Gap of a frustration-free condensate with 4 modes

N bosons with annihilators a, b, c, d have the Hamiltonian H/N, where H = B₁†B₁ + B₂†B₂ + B₃†B₃ + B₄†B₄ + B₅†B₅ and
B₁ = a² − d²
B₂ = ac − b²
B₃ = ac − bd
B₄ = b² − bc
B₅ = cd − d²
Bound the least nonzero level Δ as N → ∞.

All bounds are rounded outwards (lower ones down, upper ones up). The percentage width comes from the printed bounds.

H is a sum of positive terms hᵢⱼ, one for each pair of particles. On monomials in the creation operators it acts by differentiation, and is an integer matrix. Two particles: H = [[2,0,−2], [0,1,−2], [−2,−1,4]] on a²,cd,d²; H = [[2,−2,0,−1], [−1,4,−1,0], [0,−2,1,0], [−1,0,0,1]] on ac,b²,bc,bd; and H = 0 on any other pair. So a pair term has norm at most 5.562.

Upper bounds. A condensate φ on which every B vanishes has zero energy. Move one boson to an eigenvector of the weighted sum of ∇B∇Bᵀ/|φ|². That state is an eigenstate of H/N up to an error of order 1/√N, so each nonzero eigenvalue x is at least Δ. For example, by amplitudes a:b:c:d,
0:0:1:0 has [[2,0,0,0], [0,1,0,0], [0,0,0,0], [0,0,0,1]], x(x − 1)²(x − 2) = 0, so Δ ≤ 1.
1:1:1:1 has [[6,−3,2,−5], [−3,6,−4,1], [2,−4,4,−2], [−5,1,−2,6]]/4, x(16x³ − 88x² + 121x − 36) = 0, so Δ ≤ 0.4115.

Lower bounds. H² sums products of pair terms that coincide (≥ 0), share one particle (T) or are disjoint (R ≥ 0). If T + tR ≥ κH for n particles and some fixed t, averaging over the n-subsets of N particles gives T + tR(n − 3)/(N − 3) ≥ κH(N − 2)/(n − 2). For large N the left side is at most H², so Δ ≥ κ/(n − 2).

Lower bounds on Δ as n grows. Knabe's version uses only the n-particle gap ε and the pair term's norm, and the other columns are κ/(n − 2):
n | largest matrix | gap ε of H ≥ | Knabe (ε − 5.562)/(n − 2) | t = 0 | t = 1 | t = 100 | seconds
3 | 19 | 0.14 | none | fails (≈ −2.7) | fails (≈ −2.7) | fails (≈ −2.7) | 0.02
4 | 34 | 0.6135 | none | fails (≈ −1.7) | fails (≈ −1.2) | fails (≈ −0.54) | 0.02
5 | 55 | 1.233 | none | fails (≈ −1.1) | fails (≈ −0.61) | 0.325 | 0.03
7 | 119 | 2.077 | none | fails (≈ −0.54) | 0.0370 | 0.394 | 0.07
10 | 285 | 3.389 | none | fails (≈ −0.21) | 0.190 | 0.4045 | 0.4

So 0.4045 ≤ Δ ≤ 0.4115, a width of 1.7% of the upper bound. A worst state (uncertified) at n = 10, t = 100 has mean composition 26:23:27:24%, against 25:25:25:25% for the best condensate above.